Error bounds on the quadrupole moment Θ_xx of stannylene

Stannylene, SnH₂, lies in the yz plane, with z pointing from Sn along the bisector of its two equal bonds. It has Sn–H = 1.79 Å and ∠HSnH = 90°. Ĥ is the Coulomb Hamiltonian of 6 electrons (18 more are frozen) in 11 orbitals: 5a₁² 3b₂² 6a₁² of Hartree–Fock (RHF) in def2-TZVP (whose core potential replaces a further 28 electrons, not counted in the labels), and the span of their 8 most occupied MP2 natural virtuals. Its rounded integrals define a finite-basis problem, not the continuum one. Energies are in mEh, with totals counted from E(RHF) = −214.475 Eh. The Fock levels are 5a₁ −611, 3b₂ −406, 6a₁ −321, 3b₁ 90, 4b₂ 249, 7a₁ 379, 8a₁ 442, 4b₁ 527, 9a₁ 537, 2a₂ 586 and 5b₂ 603. Percentages are uncertified weights of vectors in excitations i → a of the RHF determinant (only the largest are listed).

ψ is the lowest of 2361 ¹A₁ states (in C₂v), and A is the quadrupole moment Θ_xx, ½Σq(3x² − r²) over all charges q, about the centre of nuclear charge (in ea₀²). Operators are projected on these states. Enclose ⟨A⟩ in ψ from the means E, a and standard deviations σ, Δ of Ĥ, A in trial states φ: configuration interaction truncated by excitation rank. A sharp floor under the second level may be used. Bounds are rounded outwards. Widths are taken from the printed bounds; other table entries, intermediate steps and diagnostics use unrounded values.

As an exception, ratios quoted in the text come from the printed numbers. Bounds on sin θ and the margin after ± are rounded up, and the worst-case cos θ down.

The one-electron matrix of A has the rounded eigenvalues −2.55, −0.44, 0.05, …, 4.53, 7.11, 7.85, and the nuclei and frozen electrons add −10.98. Filling the unrounded ones from either end with 3 pairs gives A₋ = −16.9 ≤ A ≤ A₊ = 28. Shell by shell, RHF gives −10.983 (nuclei and frozen electrons) + 2×1.749 (5a₁) + 2×4.209 (3b₂) + 2×2.436 (6a₁) ≈ 5.81. The determinant's Δ² = 2×2.50² (5a₁ → 7a₁) + 2×2.00² (3b₂ → 5b₂) + 2×1.93² (3b₂ → 4b₂) + 2×1.31² (6a₁ → 9a₁) + 2×1.29² (6a₁ → 7a₁) + … ≈ 5.90², and its σ² = 290² is 6.7% 3b₂ 6a₁ → 4b₂ 7a₁, 5.0% 3b₂ 6a₁ → 4b₂ 8a₁ and 4.6% 3b₂² → 4b₂². The second ¹A₁ level (85% 6a₁² → 3b₁²), rounded down, is β = 255. A verified Cholesky factorization of Ĥ − β plus a rank-one term proves that only ψ lies below it (this step needs the whole matrix, and is not timed below).

Write ψ = φ cos θ + χ sin θ, with χ ⊥ φ. Any admixture of levels above β adds to the spread of φ's energy, so (Temple, Eckart) tan θ ≤ σ/(β − E), which for CISD is 84.40/(255 + 71.0): at worst, sin θ = 0.2507 and cos θ = 0.9680. If B ⪰ 0 has mean b in φ, Cauchy–Schwarz gives ⟨B⟩ ≥ ⟨ψ|B|φ⟩²/b ≥ (b cos θ − Δ sin θ)²/b for a positive bracket (Weinhold). Here a = 5.45 and Δ = 5.409. For B = A + 16.9 the bracket is 22.35×0.9680 − 5.409×0.2507 = 20.28, so ⟨A⟩ ≥ −16.9 + 20.28²/22.35 ≈ 1.5. For B = 28 − A the bracket is 22.55×0.9680 − 5.409×0.2507 = 20.47, so ⟨A⟩ ≤ 28 − 20.47²/22.55 ≈ 9.5. Without Δ, the bound a ± (A₊ − A₋) sin θ = 5.45 ± 11.3 is 2.8 times as wide.

The same steps for each trial state, with the milliseconds taken to find it, give:
φ | dimension | ms | E | σ | a | Δ | sin θ ≤ | lower | upper
RHF | 1 | <0.1 | 0.0 | 290 | 5.81 | 5.90 | 0.752 | −12.1 | 23.4
CISD | 98 | 0.6 | −71.0 | 84.4 | 5.45 | 5.41 | 0.251 | 1.5 | 9.5
CISDT | 452 | 9 | −71.8 | 75.9 | 5.46 | 5.40 | 0.227 | 1.9 | 9.0
CISDTQ | 1275 | 200 | −74.6 | 11.9 | 5.41 | 5.38 | 0.0363 | 4.99 | 5.83
CISDTQ5 | 2043 | 800 | −74.6 | 9.06 | 5.41 | 5.38 | 0.0275 | 5.09 | 5.73

The RHF value, 5.805, is first excluded by CISDTQ5, and that proves that correlation in this space lowers ⟨A⟩ by 0.07 to 0.72 ea₀². ⟨A⟩ is positive, as CISD is the first to prove. The width at CISDTQ5 is 162% of 0.396, the distance from RHF's 5.805 to the uncertified true 5.409.

Diagonalization (uncertified) gives E₀ = −74.62 and ⟨A⟩ = 5.409, and locates the slack. For some of the trial states, the table compares the bound on sin θ that an exact E₀ would allow with the true value, and then shows what the error χ is made of and how much it changes ⟨A⟩:
φ | E − E₀ | Eckart's √((E − E₀)/(β − E₀)) | true sin θ | χ | unsigned cosine of χ and (A − a)φ | linear term, sin 2θ ⟨χ, Aφ⟩ | ⟨A⟩ − a
CISD | 3.7 | 0.11 | 0.048 | 65% quadruples | 0.060 | −0.031 | −0.041
CISDT | 2.9 | 0.094 | 0.042 | 87% quadruples | 0.086 | −0.039 | −0.047
CISDTQ | 0.048 | 0.013 | 0.0042 | 52% 6-fold excitations | 0.0076 | −0.00034 | −0.00045
CISDTQ5 | 0.027 | 0.0091 | 0.0030 | 97% 6-fold excitations | 0.021 | −0.00069 | −0.00076

At CISDT, the bound on sin θ is 5.4 times the truth: it allows for an error only 330 above E₀, while the root-mean-square excitation is 1820. For CISDT, (A − a)φ is 89% singles and χ mainly quadruples, and taking the two as parallel overstates the linear term 12-fold.

With CISDTQ5's sin θ ≤ 0.0275, other observables are bounded too:
observable | range | RHF | a | Δ | lower | upper
number of promoted electrons, the total occupation of the orbitals that RHF leaves empty | [0, 6] | 0 | 0.152 | 0.541 | 0.123 | 0.186
electron repulsion, Σ1/r_ij over pairs of the 6 active electrons (in Eh) | [3.18, 6.74] | 4.314 | 4.184 | 0.534 | 4.154 | 4.216

Varying Sn–H, with new orbitals, CISDTQ5 gives:
Sn–H | β − E | σ | sin θ ≤ | range | a | Δ | lower | upper
1.60 Å | 335 | 8.38 | 0.0251 | [−14.9, 23.8] | 5.12 | 4.65 | 4.87 | 5.36
1.79 Å | 330 | 9.06 | 0.0275 | [−16.9, 28] | 5.41 | 5.38 | 5.09 | 5.73
2.10 Å | 294 | 10.6 | 0.0361 | [−21.3, 35.6] | 6.1 | 6.72 | 5.6 | 6.7